Local-energy lower bounds in the S sector of charges −2, −1, +3 with masses 1, 4, 1

Particles 1, 2 and 3 have charges −2, −1, +3 and masses 1, 4, 1, and move in continuous space. With ħ = 1,
H = p₁²/2 + p₂²/8 + p₃²/2 − 6/r₁ − 3/r₂ + 2/r₁₂,
where r₁ and r₂ are measured from particle 3 and p₃ = −p₁ − p₂.
The S sector has L = 0 and even parity. Its continuum starts at E∞ = −9, the 1s energy of the pair (1, 3), whose reduced mass is 0.5. Bound the bottom E₁ of its spectrum from below without knowing any higher level, with gaps relative to the binding energy B = E∞ − E₁.

Bounds and the final range are rounded outwards (lower ends down, upper ends up). Gaps come from the printed numbers.

Barta's inequality. Take φ = exp(−S), which needn't be normalizable. Writing ψ = φf gives ⟨H⟩ = ∫ |φ|² Σᵢ|∇ᵢf|²/(2mᵢ) + ⟨Hφ/φ⟩, so E₁ is at least the infimum of the local energy Hφ/φ = V + Σᵢ(ΔᵢS − |∇ᵢS|²)/(2mᵢ). The poles of the potential V cancel if S's slope in each distance is exactly that pair's reduced mass times its attraction, here 0.5 × 6, 0.8 × 3 and −0.8 × 2. That gives S₀ = 3r₁ + 2.4r₂ − 1.6r₁₂ and, with θᵢ the angle at particle i,
Hφ/φ = −14.2 + 4.8 cos θ₁ + 0.96 cos θ₂ − 7.2 cos θ₃.
This is least on a straight line, since a stationary triangle would need all three cosines' coefficients to share a strict sign. With particle 1, 2 or 3 in the middle it is −25.24, −17.56 or −1.24, so E₁ ≥ −25.24. Dropping the repulsion and p₃² gives −36, which is worse. From above, 126 Hylleraas terms give E₁ ≤ −9.9872, which sets the scale B ≈ 0.9872.

Cubic corrections. Take S = S₀ + P/(ℓ² + r₁² + r₂²) with ℓ = 0.6, where the cubic P leaves those slopes unchanged wherever two particles meet. Hφ/φ is concave in P, so the best P solves a convex problem. Its terms were dropped one at a time, always the one least missed on a sample of triangles. The table admits them in the reverse order, and gives the best bound so far:
term added | E₁ ≥ | gap/B
r₁₂² | −25.24 | 15
r₂(r₁² − r₁₂²) | −20.3 | 10
r₁³ | −18.51 | 8.6
r₁₂³ | −18.41 | 8.5
[r₁r₂(r₁ + r₂ − r₁₂) + r₁₂(r₁² + r₂²)/2] | −18.15 | 8.3
r₁(r₂² − r₁₂²) | −16.84 | 6.9
r₂³ | −15.59 | 5.7
r₁² | −15.12 | 5.2
r₂² | −14.84 | 4.9
r₁₂(r₁² − r₂²) | −14.84 | 4.9
With all the terms, ℓ = 0.3 gives −15.67, ℓ = 1 gives −15.07 and ℓ = 3 gives −19.26.

Certificates. Clearing denominators turns Hφ/φ − E into a polynomial of degree 11, and its Bernstein coefficients are checked to be nonnegative on boxes of size and shape that cover all triangles, however large. With P's coefficients rounded, which can cost a little,
P = 0.79r₁₂² − 1.1r₂(r₁² − r₁₂²) proves E₁ ≥ −20.6;
P = 0.84r₁₂² − 2.2r₁³ − 0.72r₁₂³ − 1.5r₁(r₂² − r₁₂²) − 1.7r₂(r₁² − r₁₂²) + 2.3[r₁r₂(r₁ + r₂ − r₁₂) + r₁₂(r₁² + r₂²)/2] proves E₁ ≥ −16.93;
P = 0.39r₁² + 0.845r₁₂² − 2.35r₁³ − 0.951r₂³ − 1.09r₁₂³ − 1.86r₁(r₂² − r₁₂²) − 1.94r₂(r₁² − r₁₂²) + 2.65[r₁r₂(r₁ + r₂ − r₁₂) + r₁₂(r₁² + r₂²)/2] proves E₁ ≥ −15.13. On a few triangles, the local energy of S₀ compares as follows with that for the last P, whose three parts use the unrounded slopes:
r₁, r₂, r₁₂ | Hφ/φ for S₀ | S's three slopes | V | terms linear in S | quadratic term | Hφ/φ
0.2, 0.4, 0.2 | −25.2 | 3.08, 2.05, −0.315 | −27.5 | 36.4 | −19.3 | −10.4
0.2, 0.4, 0.4 | −14.0 | 3.05, 2.17, 0.408 | −32.5 | 36.3 | −14.5 | −10.7
0.2, 1, 0.8 | −25.2 | 3.04, 1.31, 1.12 | −30.5 | 33.7 | −12.0 | −8.8
0.4, 0.2, 0.2 | −17.6 | 2.07, 2.55, −0.327 | −20.00 | 23.95 | −13.22 | −9.27
0.4, 2, 2 | −13.5 | 3.00, 1.08, 1.10 | −15.50 | 15.39 | −11.44 | −11.55
0.6, 0.8, 1 | −10.6 | 1.95, 1.78, 1.20 | −11.750 | 6.630 | −8.495 | −13.615
1, 0.4, 0.8 | −14.7 | 0.570, 2.81, 1.00 | −11.000 | 11.383 | −7.236 | −6.853
1.2, 1.6, 2 | −10.6 | 1.54, 1.72, 1.12 | −5.9 | 2.2 | −6.4 | −10.1

What holds the cubic bound down at ℓ = 0.6. The dual optimum (uncertified) is a distribution over the triangles where Hφ/φ is least. Each row merges nearby triangles and shows the heaviest:
weight | r₁, r₂, r₁₂
45% | 0.445, 0.611, 0.858
21% | 0.240, 0.240, ≈ 0 (flat)
18% | infinitely large, as 1.00 : 1.00 : ≈ 0 (flat)
7% | infinitely large, as ≈ 0 : 1.00 : 1.00 (flat)
6% | 0.464, ≈ 0, 0.464 (flat)
3% | ≈ 0, 0.648, 0.648 (flat)
< 1% | all others

Higher degrees. Take S = S₀ + P/(ℓ² + r₁² + r₂²)ⁿ, with P of degree 2n + 1 and ℓ from a coarse scan:
n | coefficients | ℓ | E₁ ≥ | gap/B | seconds
1 | 10 | 0.6 | −14.84 | 4.9 | 0.7
2 | 40 | 0.8 | −10.528 | 0.55 | 5
3 | 98 | 0.6 | −10.0672 | 0.081 | 30
So −10.0672 ≤ E₁ ≤ −9.9872. The binding energy lies between 0.9872 and 1.0672.